Local-energy lower bounds in the singlet M = 0⁺ sector of charges −1, −1, +5/4 with masses 1, 1, 1 in a plane

Particles 1, 2 and 3 have charges −1, −1, +5/4 and masses 1, 1, 1, and move in a continuous plane, with 1/r potentials. The first two are identical, with spin ½. With ħ = 1,
H = p₁²/2 + p₂²/2 + p₃²/2 − 1.25/r₁ − 1.25/r₂ + 1/r₁₂,
where r₁ and r₂ are measured from particle 3 and p₃ = −p₁ − p₂.
The singlet M = 0⁺ sector has angular momentum 0, even parity under reflection and symmetry in the positions of 1 and 2. Its continuum starts at E∞ = −1.5625, the 1s energy of the pair (1, 3), whose reduced mass is 0.5. Bound the bottom E₁ of its spectrum from below without knowing any higher level, with gaps relative to the binding energy B = E∞ − E₁.

Bounds and the final range are rounded outwards (lower ends down, upper ends up). Gaps come from the printed numbers.

Barta's inequality. Take φ = exp(−S), which needn't be normalizable. Writing ψ = φf gives ⟨H⟩ = ∫ |φ|² Σᵢ|∇ᵢf|²/(2mᵢ) + ⟨Hφ/φ⟩, so E₁ is at least the infimum of the local energy Hφ/φ = V + Σᵢ(ΔᵢS − |∇ᵢS|²)/(2mᵢ). The poles of the potential V cancel if S's slope in each distance is exactly that pair's reduced mass times its attraction, divided by ½ (in a plane), here 0.5 × 1.25/0.5 and −0.5 × 1/0.5. That gives S₀ = 1.25r₁ + 1.25r₂ − r₁₂ and, with θᵢ the angle at particle i,
Hφ/φ = −4.125 + 1.25 cos θ₁ + 1.25 cos θ₂ − 1.5625 cos θ₃.
This is least on a straight line, since a stationary triangle would need all three cosines' coefficients to share a strict sign. With particle 1, 2 or 3 in the middle it is −5.6875, −5.6875 or −0.0625, so E₁ ≥ −5.6875. Dropping the repulsion and p₃² gives −6.25, which is worse. From above, 145 Hylleraas terms give E₁ ≤ −1.9594, which sets the scale B ≈ 0.3969.

Cubic corrections. Take S = S₀ + P/(ℓ² + r₁² + r₂²) with ℓ = 2, where the cubic P leaves those slopes unchanged wherever two particles meet. Hφ/φ is concave in P, so the best P solves a convex problem. Its terms were dropped one at a time, always the one least missed on a sample of triangles. The table admits them in the reverse order, and gives the best bound so far:
term added | E₁ ≥ | gap/B
r₁₂² | −5.6875 | 9.4
(r₁ + r₂)(r₁r₂ − r₁₂²) | −4.2 | 5.6
(r₁³ + r₂³) | −3.83 | 4.7
r₁₂³ | −3.74 | 4.5
[r₁r₂(r₁ + r₂ − r₁₂) + r₁₂(r₁² + r₂²)/2] | −3.49 | 3.9
(r₁² + r₂²) | −3.41 | 3.7
With all the terms, ℓ = 0.2 gives −4.5, ℓ = 0.4 gives −4.06, ℓ = 0.9 gives −3.56 and ℓ = 5 gives −4.17.

Certificates. Clearing denominators turns Hφ/φ − E into a polynomial of degree 11, and its Bernstein coefficients are checked to be nonnegative on boxes of size and shape that cover all triangles, however large. With P's coefficients rounded, which can cost a little,
P = 2r₁₂² − 0.44(r₁ + r₂)(r₁r₂ − r₁₂²) proves E₁ ≥ −4.24;
P = 2.2r₁₂² − 0.37(r₁³ + r₂³) − 0.19(r₁ + r₂)(r₁r₂ − r₁₂²) proves E₁ ≥ −3.86;
P = 0.37(r₁² + r₂²) + 2.2r₁₂² − 0.9(r₁³ + r₂³) − 0.69r₁₂³ − (r₁ + r₂)(r₁r₂ − r₁₂²) + 1.2[r₁r₂(r₁ + r₂ − r₁₂) + r₁₂(r₁² + r₂²)/2] proves E₁ ≥ −3.48. On a few triangles, the local energy of S₀ compares as follows with that for the last P, whose three parts use the unrounded slopes:
r₁, r₂, r₁₂ | Hφ/φ for S₀ | S's three slopes | V | terms linear in S | quadratic term | Hφ/φ
0.7, 1.4, 1.4 | −3.1 | 1.18, 0.783, 0.283 | −1.964 | 1.929 | −2.604 | −2.639
0.7, 1.4, 2.1 | −0.06 | 1.26, 0.834, 0.430 | −2.2 | 1.7 | −2.3 | −2.8
0.7, 3.5, 2.8 | −5.7 | 1.23, 0.122, 0.453 | −1.8 | 1.9 | −1.4 | −1.3
1.4, 2.1, 2.8 | −1.8 | 0.943, 0.449, 0.541 | −1.1310 | 0.0768 | −1.8424 | −2.8966
2.1, 2.8, 3.5 | −2.4 | 0.781, 0.347, 0.516 | −0.76 | −0.06 | −1.38 | −2.20
4.2, 5.6, 7 | −2.4 | 0.813, 0.327, 0.278 | −0.38 | −0.10 | −1.05 | −1.53

What holds the cubic bound down at ℓ = 2. The dual optimum (uncertified) is a distribution over the triangles where Hφ/φ is least, here with r₁ ≤ r₂. Each row merges nearby triangles and shows the heaviest:
weight | r₁, r₂, r₁₂
44% | 0.403, 0.403, ≈ 0 (flat)
35% | 1.32, 1.32, 2.39
15% | infinitely large, as ≈ 0 : 1.00 : 1.00 (flat)
3% | infinitely large, as 1.00 : 1.00 : ≈ 0 (flat)
3% | ≈ 0, 1.13, 1.13 (flat)
< 1% | all others

Higher degrees. Take S = S₀ + P/(ℓ² + r₁² + r₂²)ⁿ, with P of degree 2n + 1 and ℓ from a coarse scan:
n | coefficients | ℓ | E₁ ≥ | gap/B | seconds
1 | 6 | 2 | −3.41 | 3.7 | 0.3
2 | 23 | 1 | −2.251 | 0.73 | 1
3 | 55 | 0.9 | −2.0243 | 0.16 | 5
4 | 106 | 0.6 | −1.9828 | 0.059 | 30
So −1.9828 ≤ E₁ ≤ −1.9594. The binding energy lies between 0.3969 and 0.4203.